A strict-correlation bound on the ground state of three electrons hopping on 10 sites in a row

A finite lattice model has three spin-polarized electrons, at most one per site. The sites are at A 0, B 1, C 2, D 3, E 4, F 5, G 6, H 7, J 8, K 9. The softened Coulomb pair energy 200/√(r² + 2) is rounded to w = 115, 82, 60, 47, 38, 32, 28, 25, 22 at distances r = 1, 2, 3, 4, 5, 6, 7, 8, 9. An attraction −w to each of E and J (−160 on the site itself) gives the rounded site energies v = A −72, B −88, C −114, D −153, E −207, F −175, G −164, H −175, J −207, K −153. With n_i counting the particles on site i, the Hamiltonian is Ĥ = T + Σ v_i n_i + W, where W is the total repulsion and T hops with amplitude −t = −15 along the bonds AB, BC, CD, DE, EF, FG, GH, HJ, JK. E₀ is its lowest eigenvalue.

Bounds are rounded outwards (lower ones down, upper ones up). Gaps come from the printed numbers.

The pair energies are
    B   C   D   E   F   G   H   J   K
A 115  82  60  47  38  32  28  25  22
B     115  82  60  47  38  32  28  25
C         115  82  60  47  38  32  28
D             115  82  60  47  38  32
E                 115  82  60  47  38
F                     115  82  60  47
G                         115  82  60
H                             115  82
J                                 115

Upper bounds. Without hopping, a best configuration (list of occupied sites) is AEJ, with repulsion 47 + 25 + 47 = 119 and site energy −486, so E₀ ≤ −367. A trial vector from diagonalizing 120 states gives E₀ ≤ −411.40, with ⟨n⟩ = A 0.05, B 0.16, C 0.26, D 0.29, E 0.68, F 0.30, G 0.18, H 0.11, J 0.84, K 0.12 (rounding makes them total 2.99). Gaps are relative to the 44.40 that hopping gains.

Lower bounds. For any potential u, Ĥ = (T + Σ (v_i + u_i) n_i) + (W − Σ u_i n_i). The first part describes free fermions, and is at least the sum of its lowest filled levels, which are rounded down here. The second is classical, and is at least its minimum over the 120 configurations.
1. Take u = 0. The filled levels sum to −217.24 − 216.11 − 186.66 = −620.01. The classical minimum is 107, at AEK (tied with AFK). So E₀ ≥ −513.01 (gap 229%).
2. Take u = −v, which leaves bare hopping. The filled levels sum to −28.79 − 25.24 − 19.65 = −73.68. The classical minimum is 119 − 486 = −367, at AEJ (tied with BEJ, CEJ, DEJ, EFJ, EGJ, EHJ and EJK). So E₀ ≥ −440.68 (gap 66%).
3. Take the mean field of the trial occupations, Σ_{j≠i} w_ij ⟨n_j⟩, rounded and shifted: u = (17, 35, 56, 85, 51, 97, 100, 107, 0, 62). The filled levels sum to −210.48 − 161.26 − 90.13 = −461.87. The classical minimum is 152 − 247 = −95, at DGK. So E₀ ≥ −556.87 (gap 328%).
4. Maximize over u, which is Kohn–Sham theory with the strictly correlated functional, and round: u = (0, 16, 42, 70, 101, 92, 92, 92, 87, 56). The filled levels sum to −131.58 − 120.10 − 98.82 = −350.50. The classical minimum is 119 − 188 = −69, at AEJ (tied with BEJ, CEJ, CFJ, DFJ, DGJ, EGJ, EGK and EHK). So E₀ ≥ −419.50 (gap 18%).

Before u is rounded, mixtures of the free ground states and of the classical minima share one density, A 0.03, B 0.11, C 0.18, D 0.30, E 0.67, F 0.30, G 0.20, H 0.22, J 0.76, K 0.24 (uncertified; rounding makes them total 3.01). The determinant of the filled levels is itself a trial state, with energy at most −407.2. The gap of 8.10 has two sources: the trial vector lies 2.21 above step 4's sum of levels and 5.89 above its classical minimum. Eight of the vector's likeliest configurations are
configuration | repulsion W | Σu | W − Σu above its minimum | probability
CEJ | 82 + 32 + 47 = 161 | 230 | 0 | 0.149
BEJ | 60 + 28 + 47 = 135 | 204 | 0 | 0.109
DFJ | 82 + 38 + 60 = 180 | 249 | 0 | 0.099
EGJ | 82 + 47 + 82 = 211 | 280 | 0 | 0.090
DEJ | 115 + 38 + 47 = 200 | 258 | 11 | 0.086
EFJ | 115 + 47 + 60 = 222 | 280 | 11 | 0.067
CFJ | 60 + 32 + 60 = 152 | 221 | 0 | 0.059
DGJ | 60 + 38 + 82 = 180 | 249 | 0 | 0.044

Changing the hopping, with u optimized anew and each gap relative to that hopping's gain:
t | E₀ ≥, with u = 0 | E₀ ≥, best u | E₀ ≤ | gap
2 | −483.0 | −371.41 | −370.64 | 21%
8 | −493.6 | −392.26 | −386.48 | 30%
15 | −513.1 | −419.50 | −411.40 | 18%
20 | −529.3 | −440.22 | −431.47 | 14%
80 | −777.5 | −721.94 | −708.37 | 4.0%
200 | −1349.7 | −1305.07 | −1290.72 | 1.6%